Two-sided bounds for a Dirac particle in an inverse square root

In the continuum in three dimensions (ħ = c = 1, unit mass), the radial Dirac equations are G′ + κG/r = (1 + E − V)F and F′ − κF/r = (1 − E + V)G, with V = −1.2/√r. Bound the lowest level above −1 for κ = −1 (1s1/2), κ = −2 (2p3/2) and κ = 1 (2p1/2). Errors are relative to the binding energy 1 − E.

Bounds are rounded outwards (lower ones down, upper ones up). Errors come from the printed numbers.

Eliminating F shows that Q = ∫[(G′ + κG/r)²/(1 + E − V) + (1 − E + V)G²] dr vanishes on an eigenfunction. Its denominator is positive for E > −1, as V ≤ 0. Completing the square with any guess y(r) for −F/G gives Q ≥ ∫(1 + y²)(L − E)G² dr, where L = V + (1 − y² + y′ − 2κy/r)/(1 + y²). So E ≥ inf L. Since Q falls as E rises, any G with Q < 0 at a trial energy under 1 puts a level below it (Talman's minimax). Averages are taken in G². From a simple start, and with coefficients from convex optimization, each step adds the term that does best and can be rounded and proved in interval arithmetic, with near ties going to the shorter formula. A few of the others, picked by rank, are compared with it, using unrounded and uncertified optima. The tables give L at a few radii, the lower bound's error, and the time to round and prove it. Errors are measured from the middle of a validated node count's interval.

Take κ = −1 (1s1/2).
1. With y = 0.4, L = V + (0.84 + 0.8/r)/1.16 ≥ 0.202, tightest at r ≈ 1.3.
2. Adding 1/(1 + r) removes 93% of the error. That gain would be 99.6% as large with r/(2 + r) and 57% with e^(−2r). With y = 0.5 − 0.379/(1 + r), y′ + 2y/r = 1/r − 0.379(2 + r)/(r(1 + r)²) and L ≥ 0.2711, tightest at r ≈ 1.8.
3. Adding r/(4 + r²) removes 79% of the error. That gain would be 92% as large with r e^(−0.5r) and 19% with 1/(0.5 + r). With y = 0.558 − 0.442/(1 + r) − 0.1363r/(4 + r²), y′ + 2y/r = 1.116/r − 0.442(2 + r)/(r(1 + r)²) − 0.1363(12 + r²)/(4 + r²)² and L ≥ 0.2754, tightest at r ≈ 0.30, 1.3 and 3.3.
4. Adding e^(−10r) removes 58% of the error. That gain would be 59% as large with r/√(0.01 + r²) and 6.9% with r e^(−10r). With y = 0.556 − 0.443/(1 + r) − 0.1302r/(4 + r²) − 0.046e^(−10r), y′ + 2y/r = 1.112/r − 0.443(2 + r)/(r(1 + r)²) − 0.1302(12 + r²)/(4 + r²)² + 0.092(5 − 1/r)e^(−10r) and L ≥ 0.27607, tightest at r ≈ 1.3 and 3.1.
A node count gives 0.276561 < E < 0.276562.
step | L(0.3) | L(0.87) | L(1.7) | L(3) | L(5) | error | time
1 | 0.832 | 0.230 | 0.209 | 0.261 | 0.325 | 10% | 20 ms
2 | 0.2726 | 0.2786 | 0.2713 | 0.2775 | 0.2984 | 0.75% | 70 ms
3 | 0.2755 | 0.2768 | 0.2757 | 0.2755 | 0.2780 | 0.16% | 0.4 s
4 | 0.27622 | 0.27687 | 0.27629 | 0.27609 | 0.27905 | 0.068% | 0.4 s
G = r e^(−0.79r) has ⟨V⟩ = −9√158 √π/200 ≈ −1.0025730 and ⟨0.79²/(1.27692 − V)⟩ ≈ 0.2794858, whose sum is below −0.72308, so E ≤ 0.27692 (0.050%). G = r^1.05 e^(−0.826r) has ⟨V⟩ ≈ −1.0033573 and ⟨(0.05/r − 0.826)²/(1.27667 − V)⟩ ≈ 0.2800242, whose sum is below −0.72333, so E ≤ 0.27667 (0.015%). The Schrödinger equation gives about 0.2962, rest mass included, which these bounds exclude even without the node count.

Take κ = −2 (2p3/2).
1. With y = 0.3, L = V + (0.91 + 1.2/r)/1.09 ≥ 0.507, tightest at r ≈ 3.4.
2. Adding 1/(5 + r) removes 93% of the error. That gain would be 99% as large with r/√(25 + r²). With y = 0.452 − 1.445/(5 + r), y′ + 4y/r = 1.808/r − 1.445(20 + 3r)/(r(5 + r)²) and L ≥ 0.5278, tightest at r ≈ 2.6 and 8.9.
3. Adding r/(0.5 + r) removes 91% of the error. That gain would be 97% as large with r/(0.25 + r²). With y = 0.285 − 1.167/(5 + r) + 0.15052r/(0.5 + r), y′ + 4y/r = 1.14/r − 1.167(20 + 3r)/(r(5 + r)²) + 0.30104(5 + 8r)/(1 + 2r)² and L ≥ 0.52924, tightest at r ≈ 1.8 and 4.5.
A node count gives 0.5293798 < E < 0.5293799.
step | L(1) | L(2.3) | L(3.8) | L(5.8) | L(9) | error | time
1 | 0.736 | 0.522 | 0.509 | 0.526 | 0.557 | 4.8% | 20 ms
2 | 0.5617 | 0.5280 | 0.5284 | 0.5284 | 0.5279 | 0.34% | 0.1 s
3 | 0.52983 | 0.52928 | 0.52927 | 0.52937 | 0.53096 | 0.030% | 0.3 s
G = r² e^(−0.61r) has ⟨V⟩ = −21√122 √π/640 ≈ −0.6423832 and ⟨0.61²/(1.52981 − V)⟩ ≈ 0.1721918, whose sum is below −0.47019, so E ≤ 0.52981 (0.091%). G = r^2.19 e^(−0.668r) has ⟨V⟩ ≈ −0.64413913 and ⟨(0.19/r − 0.668)²/(1.52943 − V)⟩ ≈ 0.17356898, whose sum is below −0.47057, so E ≤ 0.52943 (0.011%).

Take κ = 1 (2p1/2).
1. With y = −0.4, L = V + (0.84 + 0.8/r)/1.16 ≥ 0.202, tightest at r ≈ 1.3.
2. Adding 1/(0.5 + r) removes 98% of the error. That gain would be 97% as large with r/(1 + r). With y = 0.35 − 1.676/(0.5 + r), y′ − 2y/r = −0.7/r + 6.704(1 + 3r)/(r(1 + 2r)²) and L ≥ 0.4925, tightest at r ≈ 0.93 and 3.6.
3. Adding r/(0.25 + r²) removes 59% of the error. That gain would be 86% as large with r/√(4 + r²). With y = 0.38 − 2.45/(0.5 + r) + 0.577r/(0.25 + r²), y′ − 2y/r = −0.76/r + 9.8(1 + 3r)/(r(1 + 2r)²) − 2.308(1 + 12r²)/(1 + 4r²)² and L ≥ 0.4965, tightest at r ≈ 1.4 and 4.1.
A node count gives 0.499229 < E < 0.499230.
step | L(0.6) | L(1.7) | L(3.2) | L(5.1) | L(8) | error | time
1 | 0.324 | 0.209 | 0.269 | 0.328 | 0.386 | 59% | 10 ms
2 | 0.5202 | 0.4999 | 0.4930 | 0.4970 | 0.5154 | 1.3% | 0.1 s
3 | 0.5292 | 0.4978 | 0.4977 | 0.4978 | 0.5081 | 0.55% | 0.2 s
G = r² e^(−0.71r) has ⟨V⟩ = −21√142 √π/640 ≈ −0.6930402 and ⟨(3/r − 0.71)²/(1.49962 − V)⟩ ≈ 0.1926584, whose sum is below −0.50038, so E ≤ 0.49962 (0.078%). G = r^1.86 e^(−0.667r) has ⟨V⟩ ≈ −0.6949243 and ⟨(2.86/r − 0.667)²/(1.49936 − V)⟩ ≈ 0.1942773, whose sum is below −0.50064, so E ≤ 0.49936 (0.026%).

Without the node counts, the best bounds above put E(−2) − E(−1) between 0.25257 and 0.25336, and E(1) − E(−2) between −0.0330 and −0.0298, which fixes the sign of this spin–orbit splitting.